A correlation in the Ising antiferromagnet in a field on the bilayer Lieb lattice

The infinite bilayer Lieb lattice has sites A to F in each cell (x,y). The bonds are A–B, A–C, A–C(−1,0), A–E, A–E(0,−1), B–D, B–D(−1,0), B–F, B–F(0,−1), C–D, E–F and their translates, where a bare letter means cell 0. Each site has a spin + or −, and δᵢⱼ is 1 for equal spins and 0 otherwise, while uᵢ is 1 for + and 0 for −. The Boltzmann weight has a factor (3/4)^δᵢⱼ for each bond and (5/2)^uᵢ for each site. Up to a shift of the energy's zero, that is H = −ΣJσᵢσⱼ − hΣσᵢ with βJ = −0.144 and βh = 0.458. Bound ⟨δᵢⱼ⟩ on sites A and E, averaged over the lattice's symmetries, in any periodic Gibbs state.

Bounds are rounded outwards (lower ones down, upper ones up), and the gaps between them come from the printed numbers.

Averaging over lattice symmetries keeps a state Gibbs. In a Gibbs state any finite set of free sites has Boltzmann probabilities given its boundary (the Dobrushin–Lanford–Ruelle equations), but the boundary's distribution is unknown. So any quantity's average lies between its least and greatest conditional mean, and terms that average to zero by symmetry may be added to it first. The tables give these conditional means, with one boundary state for each distinct row of means, and in each ⟨X⟩ is the wanted average.

Let site 0 = C be free, with the boundary 1 = A, 2 = A(1,0), 3 = D. Take X = (δ₀₁ + δ₀₂)/2, Y = u₀ and V = u₃. By symmetry ⟨Y⟩ = ⟨V⟩.
boundary | odds +:− | X | Y | V | X + (1/11)(Y − V) | X − (1/8)(Y − V)
+++ | 135:128 | 135/263 | 135/263 | 1 | 0.469 | 151/263
++− | 15:8 | 15/23 | 15/23 | 0 | 0.711 | 0.571
+−+ | 15:8 | 1/2 | 15/23 | 1 | 0.468 | 0.543
+−− | 10:3 | 1/2 | 10/13 | 0 | 0.570 | 0.404
−−+ | 10:3 | 3/13 | 10/13 | 1 | 30/143 | 0.260
−−− | 160:27 | 27/187 | 160/187 | 0 | 0.222 | 0.037
X + (1/11)(Y − V) is least at −−+, so ⟨X⟩ ≥ 30/143. X − (1/8)(Y − V) is greatest at +++, so ⟨X⟩ ≤ 151/263.

Let site 0 = A be free, with the boundary 1 = B, 2 = C, 3 = C(−1,0), 4 = E, 5 = E(0,−1). Take X = (δ₀₂ + δ₀₃ + δ₀₄ + δ₀₅)/4, Y = u₀ and V = u₁. By symmetry ⟨Y⟩ = ⟨V⟩.
boundary | odds +:− | X | Y | V | X + (1/14)(Y − V) | X − (1/15)(Y − V)
+++++ | 1215:2048 | 0.3724 | 0.3724 | 1 | 0.328 | 0.414
++++− | 135:128 | 0.506654 | 135/263 | 1 | 0.472 | 0.5391001
+++−− | 15:8 | 1/2 | 15/23 | 1 | 0.475 | 0.523
++−−− | 10:3 | 19/52 | 10/13 | 1 | 0.349 | 0.381
+−−−− | 160:27 | 27/187 | 160/187 | 1 | 351/2618 | 0.154
−++++ | 135:128 | 135/263 | 135/263 | 0 | 0.550 | 0.479
−+++− | 15:8 | 53/92 | 15/23 | 0 | 0.623 | 0.533
−++−− | 10:3 | 1/2 | 10/13 | 0 | 0.555 | 0.449
−+−−− | 160:27 | 241/748 | 160/187 | 0 | 0.383 | 0.265
−−−−− | 2560:243 | 0.087 | 0.913 | 0 | 0.152 | 0.026
X + (1/14)(Y − V) is least at +−−−−, so ⟨X⟩ ≥ 351/2618. X − (1/15)(Y − V) is greatest at ++++−, so ⟨X⟩ ≤ 0.5392.

Let sites 0 = C(−1,0) and 1 = A be free, with the boundary 2 = A(−1,0), 3 = D(−1,0), 4 = B, 5 = C, 6 = E, 7 = E(0,−1). Take X = δ₀₁, Y = u₀, V = (u₃ + u₅ + u₆ + u₇)/4 and W = (δ₀₂ + δ₁₅ + δ₁₆ + δ₁₇ + δ₃₄)/5. By symmetry ⟨Y⟩ = ⟨V⟩ and ⟨X⟩ = ⟨W⟩.
boundary | odds ++:+−:−+:−− | X | Y | V | W | X − (1/5)(Y − V) + (2/7)(X − W) | X − (6/35)(Y − V) − (2/11)(X − W)
++++++ | 18225:30720:17280:16384 | 0.4189 | 0.5925 | 1 | 0.5764 | 0.455 | 0.517
+++++− | 2025:1920:1920:1024 | 0.443 | 0.573 | 3/4 | 0.629 | 0.425 | 0.507
++++−− | 675:360:640:192 | 0.464 | 0.554 | 1/2 | 0.570 | 0.423 | 0.474
+++−−− | 1350:405:1280:216 | 0.4817 | 0.5398 | 1/4 | 0.4226 | 0.441 | 0.421
++−+++ | 2025:1920:1920:1024 | 0.4426 | 0.5727 | 1 | 0.4581 | 0.524 | 0.5187
++−++− | 675:360:640:192 | 0.4644 | 0.5544 | 3/4 | 0.4517 | 0.507 | 0.496
++−+−− | 1350:405:1280:216 | 0.4817 | 0.5398 | 1/2 | 0.3462 | 0.512 | 0.450
++−−−− | 21600:3645:20480:1944 | 0.494 | 0.530 | 1/4 | 0.176 | 0.529 | 0.388
+−++++ | 6075:10240:3240:3072 | 0.404 | 0.721 | 3/4 | 0.391 | 0.414 | 0.407
+−+++− | 675:640:360:192 | 0.464 | 0.704 | 1/2 | 0.452 | 0.427 | 0.427
+−++−− | 75:40:40:12 | 87/167 | 115/167 | 1/4 | 2/5 | 0.468 | 0.424
+−+−−− | 300:90:160:27 | 327/577 | 390/577 | 0 | 0.257 | 0.520 | 0.395
+−−+++ | 675:640:360:192 | 0.4644 | 0.7043 | 3/4 | 0.6735 | 0.414 | 0.510
+−−++− | 75:40:40:12 | 87/167 | 115/167 | 1/2 | 564/835 | 0.439 | 0.517
+−−+−− | 300:90:160:27 | 327/577 | 390/577 | 1/4 | 0.576 | 0.479 | 0.495
+−−−−− | 4800:810:2560:243 | 0.5994 | 0.6668 | 0 | 0.4085 | 0.521 | 0.450
−+++++ | 6075:10240:3240:3072 | 0.404 | 0.721 | 1 | 0.503 | 0.432 | 0.470
−++++− | 675:640:360:192 | 0.464 | 0.704 | 3/4 | 0.570 | 0.443 | 0.491
−+++−− | 75:40:40:12 | 87/167 | 115/167 | 1/2 | 438/835 | 0.482 | 0.489
−++−−− | 300:90:160:27 | 327/577 | 390/577 | 1/4 | 223/577 | 0.533 | 0.461
−+−+++ | 675:640:360:192 | 0.464 | 0.704 | 1 | 0.392 | 0.544 | 0.502
−+−++− | 75:40:40:12 | 87/167 | 115/167 | 3/4 | 2/5 | 0.568 | 0.509
−+−+−− | 300:90:160:27 | 327/577 | 390/577 | 1/2 | 0.305 | 0.606 | 0.489
−+−−−− | 4800:810:2560:243 | 0.5994 | 0.6668 | 1/4 | 0.1417 | 0.647 | 0.445
−−++++ | 12150:20480:3645:3456 | 0.39279 | 0.82127 | 3/4 | 0.27427 | 0.412399 | 0.359
−−+++− | 1350:1280:405:216 | 0.482 | 0.809 | 1/2 | 0.346 | 0.459 | 0.404
−−++−− | 300:160:90:27 | 327/577 | 460/577 | 1/4 | 0.305 | 0.532 | 0.425
−−+−−− | 1600:480:480:81 | 0.6365 | 0.7876 | 0 | 0.1699 | 0.612 | 0.417
−−−+++ | 1350:1280:405:216 | 0.482 | 0.809 | 3/4 | 0.562 | 0.447 | 0.486
−−−++− | 300:160:90:27 | 327/577 | 460/577 | 1/2 | 0.576 | 0.505 | 0.517
−−−+−− | 1600:480:480:81 | 0.6365 | 0.7876 | 1/4 | 0.4850 | 0.572 | 0.517
−−−−−− | 25600:4320:7680:729 | 0.687 | 0.781 | 0 | 0.323 | 0.635 | 0.487
X − (1/5)(Y − V) + (2/7)(X − W) is least at −−++++, so ⟨X⟩ ≥ 0.4123. X − (6/35)(Y − V) − (2/11)(X − W) is greatest at ++−+++, so ⟨X⟩ ≤ 0.5187.

Using every such identity gives a linear program for the boundary states' probabilities. Each row below adds one set of free sites, which replaces any that it contains. Gaps are relative to |⟨δᵢⱼ⟩ − 1/2|, the distance from random states, which is 0.0273 at the last row's midpoint.
region added | unknowns | ⟨δᵢⱼ⟩ ≥ | ⟨δᵢⱼ⟩ ≤ | gap | time
each single site | 18 | 0.379 | 0.528 | 546% | 0.01 s
C, D | 19 | 0.412 | 0.515 | 377% | <0.01 s
C(−1,0), A | 55 | 0.455 | 0.490 | 128% | 0.02 s
A, B | 89 | 0.456 | 0.489 | 121% | 0.03 s
C(−1,0), D(−1,0), A | 82 | 0.461 | 0.485 | 88% | 0.02 s
C(−1,0), A, C | 142 | 0.465 | 0.482 | 62% | 0.05 s
C(−1,0), D(−1,0), A, C | 130 | 0.466 | 0.482 | 59% | 0.04 s
C(−1,0), D(−1,0), A, C, D | 94 | 0.466 | 0.482 | 59% | 0.03 s
C(−1,0), D(−1,0), A, B, C, D | 58 | 0.467 | 0.482 | 55% | 0.03 s
E(0,−1), C(−1,0), D(−1,0), A, B, C, D | 160 | 0.4704 | 0.4750 | 17% | 0.3 s

In row 9, the range is [0.442, 0.562] from one region and its own symmetries alone, [0.458, 0.487] with identities between single sites and [0.464, 0.482] with those between pairs. With the weight (3/4)^(δᵢⱼ) changed to w^(δᵢⱼ), row 9 gives [0.144, 0.358] at w = 2/5, [0.364, 0.422] at w = 3/5, [0.511, 0.517] at w = 5/6 and [0.549, 0.551] at w = 10/11.